Free energy of the spin-½ Ising ferromagnet in a tilted field on the triangle-centred kagome lattice at T = 2

The infinite triangle-centred kagome lattice has sites A to E in each cell (x,y). The bonds are A–B, A–C(−1,0), A–E(0,−1), B–C, B–C(−1,0), B–D, B–E, B–E(0,−1), C–D, C–E, C–E(1,−1), D–E and their translates, where a bare letter means cell 0. Each site has Pauli matrices X, Y, Z, and H is the sum of −ZᵢZⱼ over bonds and −Xᵢ − 2 Zᵢ over sites. Bound f = −T ln tr e^(−H/T) per site.

Bounds are rounded outwards (lower ones down, upper ones up). Gaps and their scale Δ come from the printed numbers, and Δ is rounded up.

Cover the lattice with copies of a tile of N sites. The product of their Gibbs states gives Nf ≤ −T ln tr e^(−H_tile/T) + ⟨cut bonds⟩ (Gibbs–Bogoliubov). For a lower bound, put bonds related by H's symmetries in one class, and divide each coupling in the tile by the share of its class that the tiles keep. H is then the mean of that tiling's symmetric images, and as f is concave in H, Nf is at least the scaled tile's free energy.

The tile 1 = A, 2 = B, 3 = C, 4 = D, 5 = E has the trace e^(8.7727) + e^(5.631) + e^(3.83) + 2e^(3.73) + e^(2.91) + … ≈ 6904.8, and the cut bonds add −4.4868, so f ≤ −4.4333. Scaling 1–2, 2–4, 3–4, 4–5 by 3/2 and 2–3, 2–5, 3–5 by 2 makes the trace e^(11.203) + e^(7.58) + e^(4.69) + e^(3.77) + e^(3.69) + … ≈ 75540, so f ≥ −4.4930.

These are the bounds from the most compact tiles found, with times that leave out that search.
N | bonds kept | f ≥ | f ≤ | time
5 | 7 of 12 | −4.4930 | −4.4333 | 0.01 s
10 | 16 of 24 | −4.4903 | −4.4514 | 2 s

Now order the sites by y, then x, then letter. Give each a shield, a few earlier sites, and let h be its bonds to earlier sites plus its field. By strong subadditivity, f is at least the mean over sites of ⟨h⟩ − T[S(site and shield) − S(shield)]. Each term alone is at least −T ln λmax(R), where R is e^(−h/T) traced over the site.
A has the earlier neighbours C(−1,0), E(0,−1), and R has eigenvalues 2.255, 3.386 (×2), 7.985. Its shield then grows by E(1,−1), E(−1,0).
B has the earlier neighbours A, C(−1,0), E(0,−1), and R has eigenvalues 2.521 (×4), 5.066 (×3), 12.88. Its shield then grows by E(1,−1).
C has the earlier neighbours B, E(1,−1), and R has eigenvalues 2.255, 3.386 (×2), 7.985. Its shield then grows by E(2,−1), E(−1,0).
D has the earlier neighbours C, B, and R has eigenvalues 2.255, 3.386 (×2), 7.985. Its shield then grows by E(−1,0), E(2,−1).
E has the earlier neighbours D, C, B, and R has eigenvalues 2.521 (×4), 5.066 (×3), 12.88. Its shield then grows by E(−1,0).
So −(2/5) ln(7.985 × 12.88 × 7.985 × 7.985 × 12.88) gives f ≥ −4.54. The Markov entropy decomposition instead minimizes that mean over density matrices that agree wherever their images under H's symmetries overlap, with shields grown to k sites. Its gap to the best tiling's f ≤ −4.4514 is given relative to Δ = 3.10, the most that the best lower bound lets f lie below −T ln 2.
k | unknown averages | f ≥ | gap/Δ | time
2 | 59 | −4.4828 | 1.0% | 0.2 s
3 | 299 | −4.4828 | 1.0% | 0.5 s
4 | 1526 | −4.4828 | 1.0% | 10 s

These are some uncertified averages in the density matrices that attain those bounds, with a dash where none of them holds the sites.
average | k = 2 | k = 3 | k = 4
⟨ZZ⟩ on A, B | 0.960 | 0.960 | 0.960
⟨ZZ⟩ on B, C | 0.983 | 0.983 | 0.983
⟨X⟩ on A | 0.195 | 0.195 | 0.195
⟨Z⟩ on A | 0.968 | 0.968 | 0.968
⟨X⟩ on B | 0.126 | 0.126 | 0.126
⟨Z⟩ on B | 0.991 | 0.991 | 0.991
⟨ZZ⟩ on A, E(1,−1) | – | 0.960 | 0.960
⟨ZZ⟩ on C(−1,0), E(1,−1) | – | 0.983 | 0.983
⟨ZZ⟩ on E(0,−1), E(1,−1) | – | 0.983 | 0.983

For comparison, the high-temperature series −T ln 2 − (37/10)T⁻¹ − (56/5)T⁻² − (467/12)T⁻³ is no bound. It is set beside the bounds on f here.
T | k = 2 ≥ | tiles ≤ | series
8 | −6.292 | −6.197 | −6.259
4 | −4.664 | −4.535 | −5.006
2 | −4.483 | −4.451 | −10.901
1 | −4.478 | −4.464 | −54.510
1/2 | −4.478 | −4.465 | −363.880